A particle in a polyomino of 17 squares

A B C D E ·
F G H I J K
L M N O P Q

A to Q are unit squares. Bound the lowest eigenvalue λ of the continuum −∇² in the lettered region, with ψ = 0 on its walls. Then bound the probabilities of some well-occupied squares.

Bounds, including those on probabilities, are rounded outwards (lower ones down, upper ones up). Gaps and the probabilities' ranges come from the printed bounds.

Enlarging the region lowers λ, so the enclosing 6×3 box gives λ ≥ π²(1/36 + 1/9) ≥ 1.370. Rounding it into a disc of the same area 17 also lowers it (Faber–Krahn), so λ ≥ 2.4048²π/17 ≥ 1.068. Along a wall-to-wall chord of length ℓ, the kinetic energy is at least π²/ℓ² per unit probability. Summed over the axis-parallel chords through a point, 1/ℓ² is 1/36 + 1/9 = 5/36 in F, G, H, I, J, L, M, N, O and P; 1/25 + 1/9 = 34/225 in A, B, C, D and E; 1/36 + 1/4 = 5/18 in K and Q. So λ ≥ 5π²/36 ≥ 1.370.

The inscribed 5×3 rectangle ABCDEFGHIJLMNOP gives λ ≤ 34π²/225 ≤ 1.492. A better trial state mixes the normalized ground states of two rectangles, each extended by zero: u₁ on ABCDEFGHIJLMNOP (5×3, level 1.492) and u₂ on FGHIJKLMNOPQ (6×2, level 2.742). Where they overlap, (∫uᵢuⱼ, ∫∇uᵢ·∇uⱼ) is (0.770, 1.06) for u₁u₂. These are rounded to the safe side, and ψ = 25u₁ + 2u₂ has ∫ψ² ≥ 706 and ∫|∇ψ|² ≤ 1049.468, so λ ≤ 1.487.

Hersch's method gives each shared edge its own number p, and adds p∫ψ² over that edge to the energy on one side and −p∫ψ² on the other, which changes nothing in total. Each square then separates into intervals with these Robin coefficients at their ends (∞ at walls), and λ is at least the lowest square's level. The table gives each interval's two coefficients and its ground state, with rounded constants and coordinates measured within the square, and adds up the exact levels, each rounded down.

square | x ends: ground state | y ends: ground state | level ≥
A | (∞, −0.887): sin(0.576x) | (−0.605, ∞): sin(1.05(1−y)) | 0.331 + 1.095 = 1.426
B | (0.887, −0.257): sin(0.575x + 0.58) | (−0.605, ∞): sin(1.05(1−y)) | 0.330 + 1.095 = 1.425
C | (0.257, 0.091): cos(0.576x − 0.42) | (−0.605, ∞): sin(1.05(1−y)) | 0.331 + 1.095 = 1.426
D | (−0.091, 0.554): cos(0.597x + 0.15) | (−0.615, ∞): sin(1.03(1−y)) | 0.356 + 1.069 = 1.425
E | (−0.554, ∞): sin(1.11(1−x)) | (−0.931, ∞): sin(0.452(1−y)) | 1.224 + 0.204 = 1.428
F | (∞, −0.887): sin(0.576x) | (0.605, 0.605): cos(1.05y − 0.52) | 0.331 + 1.097 = 1.428
G | (0.887, −0.258): sin(0.574x + 0.57) | (0.605, 0.605): cos(1.05y − 0.52) | 0.329 + 1.097 = 1.426
H | (0.258, 0.088): cos(0.574x − 0.42) | (0.604, 0.605): cos(1.05y − 0.52) | 0.329 + 1.096 = 1.425
I | (−0.088, 0.518): cos(0.579x + 0.15) | (0.588, 0.615): cos(1.04y − 0.51) | 0.335 + 1.091 = 1.426
J | (−0.518, 1.569): sin(0.419(1−x) + 0.26) | (0.506, 0.931): cos(1.12y − 0.42) | 0.175 + 1.251 = 1.426
K | (−1.569, ∞): sinh(1.38(1−x)) | (0.48, ∞): sin(1.83(1−y)) | −1.914 + 3.340 = 1.426
L | (∞, −0.887): sin(0.576x) | (∞, −0.605): sin(1.05y) | 0.331 + 1.095 = 1.426
M | (0.887, −0.257): sin(0.575x + 0.58) | (∞, −0.605): sin(1.05y) | 0.330 + 1.095 = 1.425
N | (0.257, 0.087): cos(0.573x − 0.42) | (∞, −0.604): sin(1.05y) | 0.327 + 1.098 = 1.425
O | (−0.087, 0.449): cos(0.536x + 0.16) | (∞, −0.588): sin(1.07y) | 0.287 + 1.138 = 1.425
P | (−0.449, 0.993): sin(0.288(1−x) + 0.28) | (∞, −0.506): sin(1.16y) | 0.083 + 1.343 = 1.426
Q | (−0.993, ∞): sin(0.145(1−x)) | (∞, −0.48): sin(1.19y) | 0.020 + 1.407 = 1.427

Hence λ ≥ 1.425, set by B, D, H, M, N and O. Subdividing tightens this. Each row below uses the optimal p on its grid for the lower bound, and Rayleigh–Ritz with piecewise biquadratic functions for the upper one. Graded parts grow as 1:3:5:… from both ends.

parts per side | numbers p | functions | lower | upper | gap/upper | time
1 | 25 | 51 | 1.426 | 1.443 | 1.2% | 9 ms
2 equal | 118 | 237 | 1.4320 | 1.4392 | 0.50% | 30 ms
4 equal | 508 | 1017 | 1.4352 | 1.4385 | 0.23% | 50 ms
8 equal | 2104 | 4209 | 1.4368 | 1.4383 | 0.10% | 0.2 s
8 graded | 2104 | 4209 | 1.43739 | 1.43816 | 0.054% | 0.2 s
16 graded | 8560 | 17121 | 1.43791 | 1.43813 | 0.015% | 1.0 s

The certificate's 1.425 closes 81% of the gap between the chords' 1.370 and the upper bound 1.43813.

Add a potential ±v where the ground state has probability P. As a trial state it gives λ(±v) ≤ λ ± vP, so with λ ≤ 1.43813, Hersch's lower bounds on λ(+v) and λ(−v) confine P.

place | v | λ(+v) ≥ | λ(−v) ≥ | proved range of P | best trial state
H | 0.1 | 1.45913 | 1.41590 | 21.0% to 22.3% | 21.6%
I | 0.1 | 1.45491 | 1.41997 | 16.7% to 18.2% | 17.5%
G | 0.1 | 1.45061 | 1.42427 | 12.4% to 13.9% | 13.2%
N | 0.2 | 1.45139 | 1.42348 | 6.6% to 7.4% | 7.0%